Bounds on the lowest ²A₁ and ⁴E levels of LiH₅⁵⁺ (regular octahedron, R = 1.5 bohr)

Three electrons move in the continuum around fixed nuclei: Li and H(1) are the poles of a regular octahedron with every edge R, and H(2), H(3), H(4) and H(5) go round its equator, where R = 1.5. In atomic units Ĥ = h₁ + h₂ + h₃ + 1/r₁₂ + 1/r₁₃ + 1/r₂₃, with h = −∇²/2 − 3/r_Li − 1/r_H(1) − 1/r_H(2) − 1/r_H(3) − 1/r_H(4) − 1/r_H(5). Energies omit the nuclear repulsion, 8·1/1.5 + 4·3/1.5 + 2·1/2.1213 + 3/2.1213 ≈ 15.690. The point group is C4v, with Li at (0, 0, 0.80), H(1) at (0, 0, −1.33) and H(2) at (1.06, 0, −0.27) and the others placed by symmetry. In each of the sectors ²A₁ (totally symmetric) and ⁴E (transforming like x), the levels are E₀ ≤ E₁ ≤ …, with each multiplet counted once. Enclose E₀.

Bounds are rounded outwards (lower ones and ρ down, upper ones up). Percentage gaps come from the printed numbers.

The simplest bound unites the centres. With the hydrogen-like g_A = −∇²/2 − 8/r_A, h = (3/8)g_Li + (1/8)g_H(1) + (1/8)g_H(2) + (1/8)g_H(3) + (1/8)g_H(4) + (1/8)g_H(5), so dropping the repulsion and filling each g's shells gives at least −72 for doublets (1s² 2s) and −48 for quartets (1s 2s 2p). The states of h below −1.55 are counted by the eigenvalues above 1 of its Birman–Schwinger kernel. Expanding that in 1710 Sturmians, with a bound on the rest, shows that eigenvalue number 28 is at most 0.971, so there are only 27: 9×a₁ + 6×e + 3×b₁ + 3×b₂. Gaussian orbitals |i⟩ approximate those, and 4×a₁ + e + b₁ + b₂ more allow for correlation. Bounds on their residuals prove h ≥ Σ eᵢ|i⟩⟨i| − 1.55(1 − P), where P projects on all 35. These are the main ones used below, with their radius about the centre of charge, their mean inverse distance from each kind of centre (which shows where they sit) and their e:

orbital | √⟨r²⟩ | ⟨1/r_Li⟩ | ⟨1/r_H(1)⟩ | ⟨1/r_H(2)⟩ | e
1a₁ | 0.922 | 2.91 | 0.50 | 0.70 | −7.710
2a₁ | 1.14 | 0.97 | 0.93 | 0.88 | −5.265
1e | 1.31 | 0.81 | 0.60 | 0.84 | −4.464
3a₁ | 1.59 | 0.73 | 1.25 | 0.67 | −3.583
4a₁ | 1.8 | 0.86 | 0.46 | 0.55 | −3.369
1b₁ | 1.6 | 0.61 | 0.55 | 0.82 | −3.216
2e | 1.7 | 0.77 | 0.58 | 0.62 | −3.091
1b₂ | 1.9 | 0.58 | 0.50 | 0.61 | −2.830

Without repulsion a configuration has its bare energy, the sum of its e. Bazley's projection restores part of the repulsion: by Cauchy–Schwarz, 1/r₁₂ is at least the operator that is (Q r₁₂ Q)⁻¹ on a set Q of orbital pairs and 0 elsewhere. One use of it is to split Ĥ into pairs, as half the sum of hᵢ + hⱼ + 2/rᵢⱼ. Each term is then above −11.634 (³A₁) as a triplet and −12.610 (¹A₁) as a singlet. That gives (3/4)(−11.634 − 12.610) ≥ −18.183 for doublets, which have on average 3/2 pairs of each kind, and (3/2)(−11.634) ≥ −17.451 for quartets, whose three pairs are all triplets. With the three projected repulsions kept together, a state with an electron outside P is only known to lie above the other two electrons' bound plus that electron's −1.55. That is a ceiling on the bounds, at −13.904 − 1.55 = −15.454 for doublets and −12.285 − 1.55 = −13.835 for quartets. With all pairs in Q, the sectors with the lowest bounds are:

sector | lowest configuration | bare | configurations | E₀ ≥
²A₁ | (1a₁)² 2a₁ | −7.710 − 7.710 − 5.265 = −20.685 | 2173 | −17.739
²E | (1a₁)² 1e | −7.710 − 7.710 − 4.464 = −19.884 | 3542 | −16.991
²B₁ | (1a₁)² 1b₁ | −7.710 − 7.710 − 3.216 = −18.636 | 1789 | −15.987
²B₂ | (1a₁)² 1b₂ | −7.710 − 7.710 − 2.830 = −18.250 | 1789 | −15.689
²A₂ | 1a₁ (1e)² | −7.710 − 4.464 − 4.464 = −16.638 | 1445 | ceiling
⁴E | 1a₁ 2a₁ 1e | −7.710 − 5.265 − 4.464 = −17.439 | 1652 | −15.469
⁴A₁ | 1a₁ 2a₁ 3a₁ | −7.710 − 5.265 − 3.583 = −16.558 | 883 | −14.730
⁴A₂ | 1a₁ (1e)² | −7.710 − 4.464 − 4.464 = −16.638 | 740 | −14.659
⁴B₁ | 1a₁ 2a₁ 1b₁ | −7.710 − 5.265 − 3.216 = −16.191 | 809 | −14.383
⁴B₂ | 1a₁ 2a₁ 1b₂ | −7.710 − 5.265 − 2.830 = −15.805 | 809 | −14.085

The next bare energies in ²A₁ are (1a₁)² 3a₁ at −19.003, (1a₁)² 4a₁ at −18.789 and 1a₁ (2a₁)² at −18.240. The next bare energies in ⁴E are 1a₁ 2a₁ 2e at −16.066, 1a₁ 1e 3a₁ at −15.757 and 1a₁ 1e 4a₁ at −15.543. With Q limited to pairs of the lowest orbitals (61 s in all), the ceiling and the first two levels' bounds are:

orbitals | ²A₁ ceiling | E₀ ≥ | E₁ ≥ | ⁴E ceiling | E₀ ≥ | E₁ ≥
2 | −15.614 | −17.996 | −17.648 | −13.891 | −16.806 | −15.759
4 | −15.609 | −17.988 | −17.643 | −13.891 | −15.596 | −15.433
5 | −15.595 | −17.956 | −17.415 | −13.879 | −15.584 | −15.421
7 | −15.578 | −17.926 | −16.686 | −13.867 | −15.564 | −15.409
11 | −15.562 | −17.894 | −16.497 | −13.859 | −15.527 | −14.682
17 | −15.557 | −17.882 | −16.475 | −13.855 | −15.509 | −14.283
27 | −15.544 | −17.861 | −16.451 | −13.850 | −15.498 | −14.266
30 | −15.520 | −17.820 | −16.402 | −13.842 | −15.487 | −14.257
35 | −15.454 | −17.739 | −16.330 | −13.835 | −15.469 | −14.233

For a normalized ψ of K symmetrized correlated Gaussians, λ = ⟨Ĥ⟩ is an upper bound and r = (Ĥ − λ)ψ is the residual. If λ < ρ ≤ E₁, then (Ĥ − E₀)(Ĥ − ρ) ≥ 0, which gives Temple's E₀ ≥ λ − ‖r‖²/(ρ − λ). Even with half its kinetic energy, h is certified to stay above −14. So with T the electrons' kinetic energy and any s > 0, Ĥ + c ≥ (T + s)/2 for c = 42 + s/2. Dividing the product by Ĥ + c discounts the residual's short wavelengths, and gives the weighted bound E₀ ≥ λ − μ(ρ + c)/(ρ − λ) for a certified μ ≥ 2⟨r|(T + s)⁻¹|r⟩. Both norms are rounded up far enough to cover the rounding of λ.

²A₁ has ρ = −16.33, s = 10 and c = 47:

K | λ | ‖r‖² | μ | Temple's bound | weighted bound | seconds
1 | −16.700 | 41.8 | 1.22 | −129.7 | −117.829 | 0.4
2 | −17.282 | 37.3 | 0.431 | −56.5 | −31.168 | 0.8
4 | −17.427 | 26.4 | 0.192 | −41.5 | −22.795 | 1.8
8 | −17.508 | 19.5 | 0.0907 | −34.1 | −19.870 | 4.3
16 | −17.545 | 14.0 | 0.0468 | −29.1 | −18.727 | 13
32 | −17.563 | 8.20 | 0.0134 | −24.22 | −17.897 | 50
64 | −17.5689 | 3.82 | 0.00348 | −20.66 | −17.6551 | 180

In the last row ρ − λ = 1.2389, so the weighted bound subtracts 0.00348·30.67/1.2389 ≤ 0.0862.

⁴E has ρ = −14.233, s = 10 and c = 47:

K | λ | ‖r‖² | μ | Temple's bound | weighted bound | seconds
1 | −14.609 | 26.7 | 0.987 | −85.7 | −100.623 | 0.2
2 | −15.153 | 25.8 | 0.373 | −43.2 | −28.438 | 0.5
4 | −15.308 | 18.2 | 0.139 | −32.3 | −19.545 | 1.2
8 | −15.368 | 12.7 | 0.0751 | −26.6 | −17.537 | 2.9
16 | −15.405 | 7.56 | 0.0325 | −21.86 | −16.314 | 8.2
32 | −15.419 | 4.85 | 0.0114 | −19.51 | −15.734 | 28
64 | −15.424 | 2.80 | 0.00383 | −17.78 | −15.530 | 99

In the last row ρ − λ = 1.191, so the weighted bound subtracts 0.00383·32.767/1.191 ≤ 0.106.

Here are the lower bounds together. In brackets is each one's gap to the best upper bound, relative to the ionization energy (the ion's ground energy, from a separate trial function, less this level's upper bound: −13.774 + 17.568 = 3.794 for ²A₁) and the mean electron repulsion (1.909 for ⁴E).

method | ²A₁ | ⁴E
united centres | −72 (1435%) | −48 (1706%)
bare | −20.685 (82%) | −17.439 (106%)
pairs | −18.183 (16%) | −17.451 (106%)
Bazley, 35 orbitals | −17.739 (4.5%) | −15.469 (2.4%)
Temple | −20.66 (81%) | −17.78 (123%)
weighted | −17.6551 (2.3%) | −15.530 (5.6%)
E₀ ∈ | [−17.6551, −17.5689] | [−15.469, −15.424]

⁴E − ²A₁ is in [2.0999, 2.2311], and the first row whose bound on ⁴E proves that order is "bare". Adding at least 15.690 for the centres puts ²A₁ above −1.966, at least 5.756 above separated ground-state Li⁺ + H + H⁺ + H⁺ + H⁺ + H⁺ (at most −(3 − 5/16)² − 1/2 ≤ −7.722, by a screened 1s² trial function). Adding at least 15.690 for the centres puts ⁴E above 0.221, at least 5.721 above separated ground-state Li²⁺ + H + H + H⁺ + H⁺ + H⁺ (−9/2 − 1/2 − 1/2 = −5.5). The lowest doublet is ²A₁, as the same methods give ²E ≥ −16.991, ²B₁ ≥ −15.987, ²B₂ ≥ −15.689 and at least −15.454 in every other sector. The lowest quartet is ⁴E, as the same methods give ⁴A₁ ≥ −14.730, ⁴A₂ ≥ −14.659, ⁴B₁ ≥ −14.383 and at least −14.085 in every other sector. The last trial functions have these means, which are not bounds (Σ runs over the electrons or their pairs, and equivalent centres are averaged):

state | kinetic energy | r₁₂ | Σ1/rᵢⱼ | Σ1/r_Li | Σ1/r_H(1) | Σ1/r_H(2)
²A₁ | 8.606 | 1.47 | 2.842 | 5.995 | 2.070 | 2.241
⁴E | 7.646 | 1.79 | 1.909 | 4.476 | 2.071 | 2.370